TM gap above band 4 of a rectangular photonic crystal of round rods, with plane group pg

Light in the plane of an infinite crystal obeys −∇²E = (2πν)² εE, for the field perpendicular to the plane, where ν is 1 over the vacuum wavelength. The cell is spanned by perpendicular vectors of lengths 1 and 1.25. With centres in fractional coordinates, ε = 4 in discs of radius 0.07 centred at (0.35, 1/4) and (0.65, 3/4); ε = 4 in discs of radius 0.1 centred at (0.05, 1/2) and (0.95, 0); and ε = 1 elsewhere. Bound max ν₄(k) and min ν₅(k) over the Brillouin zone.

Bounds, including that on |k|, are rounded outwards (lower ones down, upper ones up). So are the percentages that bound gap/midgap, which come from the printed bounds on ν.

Wave vectors are listed in the reciprocal basis, so exp(2πi G·r) is periodic for integers G = (h, j), and |G|² = h² + 0.64j². The discs fill f = 2×π×0.07²/1.25 ≈ 0.02463 and 2×π×0.1²/1.25 ≈ 0.05027 of the cell. So ε has mean 1.225 and Fourier coefficients 3 × Σ f F S, where F = 2J₁(x)/x at x = 2π|G| × radius, and S is the mean of exp(−2πi G·r) over the centres. These are the first few, with each entry calculated from unrounded values:

G | G² | x | F | S | coefficient
(0, 1) | 0.64 | 0.35, 0.50 | 0.985, 0.969 | 0, 0 | 0
(1, 0) | 1 | 0.44, 0.63 | 0.976, 0.951 | −0.588, 0.951 | 0.094
(1, 1) | 1.64 | 0.56, 0.80 | 0.961, 0.921 | −0.809, 0.309i | −0.057 + 0.043i
(0, 2) | 2.56 | 0.70, 1.01 | 0.939, 0.879 | −1, 1 | 0.063
(1, 2) | 3.56 | 0.83, 1.19 | 0.916, 0.834 | 0.588, 0.951 | 0.159
(2, 0) | 4 | 0.88, 1.26 | 0.906, 0.815 | −0.309, 0.809 | 0.079
(2, 1) | 4.64 | 0.95, 1.35 | 0.892, 0.788 | 0.951, 0.588i | 0.063 + 0.070i

Write [g] for a function's matrix in the kept plane waves. Ritz's method, with [ε], gives upper bounds. By Cauchy–Schwarz, multiplication by a positive g is at least the operator that is [1/g]⁻¹ on those waves and 0 on the rest. Apply that to g = c − ε, with a constant c > 4. The omitted waves then decouple and see ε = c. So replacing [ε] by c − [1/g]⁻¹ gives lower bounds, so long as each omitted wave has |k + G|² ≥ cν².

Symmetry and time reversal leave 1/4 of the zone, a quadrilateral with corners Γ = (0, 0), Y = (0, 1/2), X = (1/2, 0) and S = (1/2, 1/2). There |k| ≤ 0.641, so c = (least omitted |G| − 0.641)²/1.13², rounded down, serves up to ν = 1.13. Where a coarse search puts the edges:

waves | next G² | c | ν₄ at Y | ν₅ at X | time
15 | 4 | 1.44 | ≤ 0.892, no lower bound | ≤ 0.903, no lower bound | 4 ms
47 | 11.56 | 5.96 | [0.807, 0.866] | [0.869, 0.899] | 14 ms
133 | 35.24 | 21.9 | [0.8544, 0.8588] | [0.8942, 0.8963] | 86 ms
353 | 89.96 | 61.2 | [0.85738, 0.85829] | [0.89554, 0.89597] | 1.1 s

With 353 waves, the symmetry points and corners have:

k | vacuum ν² | ν₄ | ν₅
Γ | 0, 16/25 (×2), 1 (×2) | [0.832, 0.834] | [0.940, 0.941]
Y | 4/25 (×2), 29/25 (×4) | [0.857, 0.859] | [1.014, 1.015]
X | 1/4 (×2), 0.89 (×4) | [0.829, 0.831] | [0.895, 0.896]
S | 0.41 (×4), 1.69 (×4) | [0.602, 0.604] | [1.061, 1.063]

The quadratic form is convex in k. So on a triangle, the top Ritz value in the centre's four lowest states is greatest at a corner, and bounds ν₄ from above. Five triangles give ν₄ ≤ 0.9116:

corners | its ν there
Γ, Y, (1/4, 1/4) | 0.8567, 0.9116, 0.8446
Γ, X, (1/4, 1/4) | 0.8844, 0.8573, 0.8562
(1/4, 1/4), Y, (1/4, 1/2) | 0.8189, 0.9111, 0.7643
(1/4, 1/4), (1/4, 1/2), S | 0.8365, 0.7517, 0.6108
(1/4, 1/4), X, S | 0.8300, 0.8667, 0.6180

For ν₅, take the lower-bound form, replace it by its tangent in k at the centre, and add a large penalty, of rank four, on its own four lowest states there. The least eigenvalue is then at most ν₅², and concave in k, so it's least at a corner. Five triangles give ν₅ ≥ 0.8389:

corners | its ν there
Γ, Y, (1/4, 1/4) | 0.8905, 0.9676, 0.9269
Γ, X, (1/4, 1/4) | 0.8719, 0.8389, 0.9151
(1/4, 1/4), Y, S | 0.9393, 0.9360, 1.0254
(1/4, 1/4), X, (1/2, 1/4) | 0.9403, 0.8590, 0.9534
(1/4, 1/4), (1/2, 1/4), S | 0.9244, 0.9616, 1.0501

Now bisect the worst cell repeatedly, each half keeping its parent's bound if that is better.

triangles | max ν₄ ≤ | min ν₅ ≥ | gap/midgap ≥ | time
2 + 2 | 0.9469 | 0.8297 | not proved | 0.6 s
5 + 5 | 0.9116 | 0.8389 | not proved | 1.9 s
20 + 20 | 0.8650 | 0.8941 | 3.3% | 11 s
80 + 80 | 0.8584 | 0.8955 | 4.2% | 46 s

So 0.8584 < ν < 0.8955 has no TM mode. Conversely ν₄ ≥ 0.85738 at Y and ν₅ ≤ 0.89597 at X, which encloses both edges and limits the ratio to 4.5%. Before rounding, the cutoff's uncertainty in those two levels makes up 94% of the enclosures' combined width. Those two Ritz states hold 57% and 14% of their electric energy where ε = 4.

TE modes fill this gap: band 3 runs from below 0.621 at S to above 0.993 at Y.

With 147 waves and other sizes:

radius | max ν₄ | min ν₅
0.055, 0.085 | [0.902, 0.911] | [0.912, 0.916]
0.065, 0.095 | [0.869, 0.876] | [0.900, 0.903]
0.075, 0.105 | [0.836, 0.843] | [0.886, 0.889]
0.085, 0.115 | [0.806, 0.812] | [0.870, 0.874]

Raising ε anywhere lowers every frequency, so 0.876 < ν < 0.886 stays free of TM modes even if each radius errs independently by up to 0.005.